Anticommuting sets for the cluster model in a field on a trigonal bipyramid

Each site has a spin ½ with Pauli matrices X, Y, Z, and a string is a product of these. Enclose the lowest eigenvalue E₀ of
  (a) H = −X₁Z₂Z₃Z₄Z₅ − Z₁X₂Z₃Z₄Z₅ − Z₁Z₂X₃Z₄Z₅ − 2Z₁Z₂Z₃X₄ − 2Z₁Z₂Z₃X₅ − 2X₁ − 2X₂ − 2X₃ − 2X₄ − 2X₅
  (b) H = −3X₁Z₂Z₃Z₄Z₅ − 3Z₁X₂Z₃Z₄Z₅ − 3Z₁Z₂X₃Z₄Z₅ − 3Z₁Z₂Z₃X₄ − 3Z₁Z₂Z₃X₅ − X₁ − X₂ − X₃ − 2X₄ − 2X₅

Bounds are rounded outwards (lower ones down, upper ones up). Percentages come from the rounded numbers as printed.

(a) Giving each term its own lowest eigenvalue, E₀ ≥ −17. These terms anticommute:
  X₁Z₂Z₃Z₄Z₅ with X₂, X₃, X₄, X₅
  Z₁X₂Z₃Z₄Z₅ with X₁, X₃, X₄, X₅
  Z₁Z₂X₃Z₄Z₅ with X₁, X₂, X₄, X₅
  Z₁Z₂Z₃X₄ with X₁, X₂, X₃
  Z₁Z₂Z₃X₅ with X₁, X₂, X₃
A sum Σ aP of mutually anticommuting strings squares to Σ a², so it is at least −√(Σ a²). Splitting the terms into such groups,
  −2X₁ − 2Z₁Z₂Z₃X₄ ≥ −√(4 + 4) = −2√2
  −2X₂ − 2Z₁Z₂Z₃X₅ ≥ −√(4 + 4) = −2√2
  −2X₃ − Z₁X₂Z₃Z₄Z₅ ≥ −√(4 + 1) = −√5
  −2X₄ − Z₁Z₂X₃Z₄Z₅ ≥ −√(4 + 1) = −√5
  −2X₅ − X₁Z₂Z₃Z₄Z₅ ≥ −√(4 + 1) = −√5
and E₀ ≥ −4√2 − 3√5 ≥ −12.3651.

Putting a = ⟨P⟩ gives Σ⟨P⟩² ≤ 1 on any such set. These inequalities can be added with weights, even where the sets overlap. The weighted sets
  7 × {Z₁Z₂Z₃X₄, X₂}
  3 × {Z₁Z₂Z₃X₄, X₃}
  7 × {Z₁Z₂Z₃X₅, X₁}
  3 × {Z₁Z₂Z₃X₅, X₃}
  5 × {Z₁Z₂X₃Z₄Z₅, X₅}
  1 × {Z₁X₂Z₃Z₄Z₅, X₃}
  2 × {Z₁X₂Z₃Z₄Z₅, X₄}
  2 × {Z₁X₂Z₃Z₄Z₅, X₅}
  5 × {X₁Z₂Z₃Z₄Z₅, X₄}
add up to 5⟨X₁Z₂Z₃Z₄Z₅⟩² + 5⟨Z₁X₂Z₃Z₄Z₅⟩² + 5⟨Z₁Z₂X₃Z₄Z₅⟩² + 10⟨Z₁Z₂Z₃X₄⟩² + 10⟨Z₁Z₂Z₃X₅⟩² + 7⟨X₁⟩² + 7⟨X₂⟩² + 7⟨X₃⟩² + 7⟨X₄⟩² + 7⟨X₅⟩² ≤ 35. By Cauchy–Schwarz, with each squared coupling divided by its coefficient in that sum,
  ⟨H⟩² ≤ 35·(1/5 + 1/5 + 1/5 + 4/10 + 4/10 + 4/7 + 4/7 + 4/7 + 4/7 + 4/7) = 149,
so E₀ ≥ −√149 ≥ −12.2066.

For an upper bound, take these blocks side by side (unnormalized, with Z = 1 on ↑):
  2|↑↑↑⟩ + |↑↑↓⟩ + |↑↓↑⟩ + 2|↑↓↓⟩ + |↓↑↑⟩ + 2|↓↑↓⟩ + 2|↓↓↑⟩ + |↓↓↓⟩ on sites 1, 2 and 3, with ⟨X₁⟩ = ⟨X₂⟩ = ⟨X₃⟩ = 4/5, ⟨X₁Z₂Z₃⟩ = ⟨Z₁X₂Z₃⟩ = ⟨Z₁Z₂X₃⟩ = 0, ⟨Z₁Z₂Z₃⟩ = 3/5
  |↑↑⟩ + |↑↓⟩ + |↓↑⟩ + |↓↓⟩ on sites 4 and 5, with ⟨X₄⟩ = ⟨X₅⟩ = 1, ⟨Z₄Z₅⟩ = 0
A term's mean is the product of its parts' means in the blocks. This gives ⟨H⟩ = −2·(3/5) − 2·(3/5) − 2·(4/5) − 2·(4/5) − 2·(4/5) − 2 − 2 = −56/5 = −11.2.

Hence −12.2066 ≤ E₀ ≤ −11.2, a gap of 9.0% of the trial energy's depth below the spectrum's mean (at 0). Numerically (uncertified) E₀ ≈ −11.4561, so the lower bound has 75% of the slack. In the numerical ground state the sets have Σ⟨P⟩² ≈ 0.97, 0.97, 0.97, 0.97, 0.95, 0.67, 0.95, 0.95, 0.95. Equality in the bound would need, among other things, ⟨X₁Z₂Z₃Z₄Z₅⟩ ≈ 0.57, ⟨Z₁X₂Z₃Z₄Z₅⟩ ≈ 0.57 and ⟨Z₁Z₂X₃Z₄Z₅⟩ ≈ 0.57, where that state has 0.18, 0.18 and 0.18.

(b) Term by term, E₀ ≥ −22. Grouping the terms,
  −X₁ − 3Z₁Z₂Z₃X₄ ≥ −√(1 + 9) = −√10
  −X₂ − 3Z₁Z₂Z₃X₅ ≥ −√(1 + 9) = −√10
  −X₃ − 3Z₁X₂Z₃Z₄Z₅ ≥ −√(1 + 9) = −√10
  −2X₄ − 3X₁Z₂Z₃Z₄Z₅ ≥ −√(4 + 9) = −√13
  −2X₅ − 3Z₁Z₂X₃Z₄Z₅ ≥ −√(4 + 9) = −√13
and E₀ ≥ −3√10 − 2√13 ≥ −16.6980.

The weighted sets
  4 × {Z₁Z₂Z₃X₄, X₂}
  1 × {Z₁Z₂Z₃X₄, X₃}
  4 × {Z₁Z₂Z₃X₅, X₁}
  1 × {Z₁Z₂Z₃X₅, X₃}
  5 × {Z₁Z₂X₃Z₄Z₅, X₅}
  1 × {Z₁X₂Z₃Z₄Z₅, X₃}
  2 × {Z₁X₂Z₃Z₄Z₅, X₄}
  2 × {Z₁X₂Z₃Z₄Z₅, X₅}
  5 × {X₁Z₂Z₃Z₄Z₅, X₄}
add up to 5⟨X₁Z₂Z₃Z₄Z₅⟩² + 5⟨Z₁X₂Z₃Z₄Z₅⟩² + 5⟨Z₁Z₂X₃Z₄Z₅⟩² + 5⟨Z₁Z₂Z₃X₄⟩² + 5⟨Z₁Z₂Z₃X₅⟩² + 4⟨X₁⟩² + 4⟨X₂⟩² + 3⟨X₃⟩² + 7⟨X₄⟩² + 7⟨X₅⟩² ≤ 25. By Cauchy–Schwarz,
  ⟨H⟩² ≤ 25·(9/5 + 9/5 + 9/5 + 9/5 + 9/5 + 1/4 + 1/4 + 1/3 + 4/7 + 4/7) = 11525/42,
so E₀ ≥ −16.5652.

For an upper bound, start from the state with Z₁Z₂Z₃X₄ = Z₁Z₂Z₃X₅ = Z₁Z₂X₃Z₄Z₅ = Z₁X₂Z₃Z₄Z₅ = X₁Z₂Z₃Z₄Z₅ = 1. With c = cos θ and s = sin θ, U = exp(iθG/2) has U†PU = cP + i·sPG if P anticommutes with G. Apply U for
  G = Z₁X₂Z₃Y₄Z₅, c₁ = 12/13, s₁ = −5/13
Only products of the fixed strings have nonzero means in the starting state, so ⟨X₁Z₂Z₃Z₄Z₅⟩ = ⟨Z₁X₂Z₃Z₄Z₅⟩ = ⟨Z₁Z₂X₃Z₄Z₅⟩ = c₁ = 12/13, ⟨Z₁Z₂Z₃X₄⟩ = ⟨Z₁Z₂Z₃X₅⟩ = 1, ⟨X₁⟩ = ⟨X₂⟩ = ⟨X₃⟩ = 0, ⟨X₄⟩ = ⟨X₅⟩ = −s₁ = 5/13. This gives ⟨H⟩ = −3·(12/13) − 3·(12/13) − 3·(12/13) − 3 − 3 − 2·(5/13) − 2·(5/13) = −206/13 ≤ −15.8461.

Hence −16.5652 ≤ E₀ ≤ −15.8461, a gap of 4.5% of the trial energy's depth below the spectrum's mean (at 0). Numerically E₀ ≈ −15.9897, so the lower bound has 80% of the slack. In the ground state the sets have Σ⟨P⟩² ≈ 0.98, 0.98, 0.98, 0.98, 0.99, 0.83, 0.99, 0.99, 0.99. Equality in the bound would need, among other things, ⟨X₃⟩ ≈ 0.50, ⟨X₁⟩ ≈ 0.38 and ⟨X₂⟩ ≈ 0.38, where that state has 0.10, 0.10 and 0.10.